Building Bazley's bound for ¹Σ⁺ and ³Σ⁺ in two electrons on three charges 3/4 (line with spacings R and 3R/2, R = 4 bohr)

Two electrons move in the continuum around fixed point charges: X(1), X(2) and X(3) lie on a line in that order, with spacings R and 3R/2, where R = 4. In atomic units Ĥ = h₁ + h₂ + 1/r₁₂, with h = −∇²/2 − (3/4)/r_X(1) − (3/4)/r_X(2) − (3/4)/r_X(3). Energies omit the Coulomb energy among the centres, (9/16)/4 + (9/16)/6 + (9/16)/10 ≈ 0.291. The point group is C∞v, of whose rotations about the z axis only multiples of 45° are used to sort the states. In each of the sectors ¹Σ⁺ (totally symmetric) and ³Σ⁺, the levels are E₀ ≤ E₁ ≤ …, with each multiplet counted once. Which configurations carry the lower bound on E₀?

Bounds are rounded outwards (lower ones down, upper ones up), and M's diagonal is rounded up with a margin. Gaps and percentages come from the printed numbers.

The states of h below −0.161 are counted by the eigenvalues above 1 of its Birman–Schwinger kernel. Expanding that in 1155 Sturmians, with a bound on the rest, shows that eigenvalue number 18 is at most 0.97, so there are only 17: 7×σ + 4×π + δ. Gaussian orbitals |i⟩ approximate those, and 5×σ + 3×π + δ more, marked °, allow for correlation. Bounds on their residuals prove h ≥ Σ eᵢ|i⟩⟨i| − 0.161(1 − P), where P projects on all 30. These are the main ones used below, with their radius about the centre of charge, their mean inverse distance from each kind of centre (which shows where they sit) and their e:

orbital | √⟨r²⟩ | ⟨1/r_X(1)⟩ | ⟨1/r_X(2)⟩ | ⟨1/r_X(3)⟩ | e
1σ | 3.16 | 0.41 | 0.63 | 0.15 | −0.6155
2σ | 4.75 | 0.46 | 0.32 | 0.32 | −0.5037
3σ | 5.24 | 0.27 | 0.30 | 0.56 | −0.4717
1π | 4.89 | 0.22 | 0.27 | 0.14 | −0.3138
4σ | 5.7 | 0.17 | 0.27 | 0.23 | −0.2719
5σ | 6.2 | 0.23 | 0.23 | 0.17 | −0.2395
7σ | 9.3 | 0.13 | 0.15 | 0.19 | −0.1969
8σ° | 6.3 | 0.22 | 0.42 | 0.25 | −0.1374
11σ° | 7.5 | 0.42 | 0.19 | 0.34 | −0.0763

Without repulsion a configuration has its bare energy, the sum of its e. A state with an electron outside P is only known to lie above −0.6155 − 0.161 = −0.7765, a ceiling on every bound from these orbitals. Bazley's projection restores part of the repulsion: by Cauchy–Schwarz, 1/r₁₂ is at least the operator that is (Q r₁₂ Q)⁻¹ on a set Q of configurations and 0 elsewhere, so that replacement lowers every level. A bound is set either by an eigenvalue of the matrix inside Q or by something left outside. Q starts from the lowest configuration. Each later step adds the lowest one outside if that holds the bound down, and otherwise the one that gains most at that step. The first few give a certificate: with their bare energies D on a diagonal and a rounded matrix M ≥ Q r₁₂ Q, completing squares in D + M⁻¹ − x leaves as many negative ones as there are eigenvalues below x. That is done with the exact M⁻¹ and shown rounded, without terms under 0.0005, and rounding M and x can leave it a little below the table's row for the same configurations. The conclusions use each table's last row, and not these short certificates.

¹Σ⁺ has 12·13/2 (σ⊗σ) + 7·8/2 (π⊗π) + 2·3/2 (δ⊗δ) = 109 configurations. From above, 256 correlated Gaussians give −0.9676, which leaves 0.2634 to recover from bare (1σ)².

added to Q | its bare energy | bound set by | E₀ ≥ | recovered
(1σ)² | −0.6155 − 0.6155 = −1.2310 | 1σ 2σ | −1.1192 | 42.4%
1σ 2σ | −0.6155 − 0.5037 = −1.1192 | 1σ 3σ | −1.0872 | 54.6%
1σ 3σ | −0.6155 − 0.4717 = −1.0872 | (2σ)² | −1.0074 | 84.9%
(2σ)² | −0.5037 − 0.5037 = −1.0074 | 2σ 3σ | −0.9754 | 97.0%
2σ 3σ | −0.5037 − 0.4717 = −0.9754 | Q's matrix | −0.9710 | 98.7%
1σ 5σ | −0.6155 − 0.2395 = −0.8550 | Q's matrix | −0.9706 | 98.9%
1σ 8σ° | −0.6155 − 0.1374 = −0.7529 | Q's matrix | −0.9703 | 99.0%
(1π)² | −0.3138 − 0.3138 = −0.6276 | Q's matrix | −0.9700 | 99.1%
all 109 |  | Q's matrix | −0.9686 | 99.6%

For the first five, with x = −0.972:

rows of M | rows of M⁻¹, to four decimals | diagonal of D + M⁻¹ − x
3.31  −0.01  −0.69  0.73  0.46 | 0.3257  0.0115  0.0374  −0.0398  −0.0501 | 0.0667
−0.01  4.24  −1.93  0.22  −0.71 | 0.0115  0.2831  0.0923  0.0163  0.0361 | 0.1359
−0.69  −1.93  5.99  −1.44  0.69 | 0.0374  0.0923  0.2129  0.0423  −0.0149 | 0.0977
0.73  0.22  −1.44  5.81  −0.90 | −0.0398  0.0163  0.0423  0.1937  0.0431 | 0.1583
0.46  −0.71  0.69  −0.90  4.06 | −0.0501  0.0361  −0.0149  0.0431  0.2704 | 0.2670

The quadratic form is about 0.267(v₅ − 0.188v₁ + 0.135v₂ − 0.056v₃ + 0.161v₄)² + 0.151(v₄ − 0.210v₁ + 0.069v₂ + 0.295v₃)² + 0.130(v₂ + 0.157v₁ + 0.700v₃)² + 0.0474(v₁ + 0.625v₃)² + 0.0012v₃². Outside Q nothing is below (3σ)² at −0.9434, so E₀ ≥ −0.972, against the table's −0.9710. Ignoring everything outside Q, (1σ)² alone, with its own ⟨r₁₂⟩, would give the false −1.2310 + 1/3.294 ≈ −0.927. Using only M's diagonal would give −0.943, which is 0.0246 above the upper bound.

³Σ⁺ has 12·11/2 (σ⊗σ) + 7·6/2 (π⊗π) + 2·1/2 (δ⊗δ) = 88 configurations. From above, 256 correlated Gaussians give −0.9646, which leaves 0.1546 to recover from bare 1σ 2σ.

added to Q | its bare energy | bound set by | E₀ ≥ | recovered
1σ 2σ | −0.6155 − 0.5037 = −1.1192 | 1σ 3σ | −1.0872 | 20.7%
1σ 3σ | −0.6155 − 0.4717 = −1.0872 | 2σ 3σ | −0.9754 | 93.0%
2σ 3σ | −0.5037 − 0.4717 = −0.9754 | Q's matrix | −0.9673 | 98.3%
1σ 5σ | −0.6155 − 0.2395 = −0.8550 | Q's matrix | −0.9669 | 98.5%
1σ 4σ | −0.6155 − 0.2719 = −0.8874 | Q's matrix | −0.9666 | 98.7%
1σ 11σ° | −0.6155 − 0.0763 = −0.6918 | Q's matrix | −0.9664 | 98.8%
1σ 7σ | −0.6155 − 0.1969 = −0.8124 | Q's matrix | −0.9662 | 99.0%
all 88 |  | Q's matrix | −0.9654 | 99.5%

For the first four, with x = −0.968:

rows of M | rows of M⁻¹, to four decimals | diagonal of D + M⁻¹ − x
5.71  −1.29  −1.34  0.31 | 0.1888  0.0331  0.0249  −0.0055 | 0.0376
−1.29  6.42  1.12  −0.60 | 0.0331  0.1665  −0.0162  0.0139 | 0.0473
−1.34  1.12  8.62  −0.17 | 0.0249  −0.0162  0.1220  0.0005 | 0.1146
0.31  −0.60  −0.17  6.24 | −0.0055  0.0139  0.0005  0.1619 | 0.2749

The quadratic form is about 0.275(v₄ − 0.020v₁ + 0.051v₂ + 0.002v₃)² + 0.115(v₃ + 0.218v₁ − 0.142v₂)² + 0.0443(v₂ + 0.832v₁)² + 0.0013v₁². Outside Q nothing is below 1σ 4σ at −0.8874, so E₀ ≥ −0.968, against the table's −0.9669. Ignoring everything outside Q, 1σ 2σ alone, with its own ⟨r₁₂⟩, would give the false −1.1192 + 1/5.691 ≈ −0.943. Using only M's diagonal would give −0.944, which is 0.0206 above the upper bound.

Taking out of the full Q every configuration with an orbital of one symmetry lowers the bounds by:

orbitals | ¹Σ⁺ | ³Σ⁺
σ | 0.2624 (to bare (1σ)²) | 0.1538 (to bare 1σ 2σ)
π | 0.0006 | 0.0002
δ | under 0.0001 | under 0.0001

The full bounds took 8.8 s. In the vector that attains each (uncertified), the slack comes from the projected repulsion and from replacing h by e. Those two parts reach from the unrounded bound up to that vector's own true energy, and so need not add up to the gap to the Gaussians' upper bound. That gap is also given relative to the ionization energy (the ion's ground energy, from a separate trial function, less this level's upper bound: −0.615 + 0.967 = 0.352 for ¹Σ⁺, −0.615 + 0.964 = 0.349 for ³Σ⁺).

sector | leading weights | true − projected repulsion | ⟨h₁ + h₂⟩ − bare | gap
¹Σ⁺ | 1σ 3σ 0.526, 1σ 2σ 0.198, (1σ)² 0.178 | 0.1421 − 0.1414 = 0.0007 | 0.0005 | 0.0010 (0.28%)
³Σ⁺ | 1σ 2σ 0.529, 1σ 3σ 0.393, 2σ 3σ 0.070 | 0.1295 − 0.1292 = 0.0003 | 0.0005 | 0.0008 (0.23%)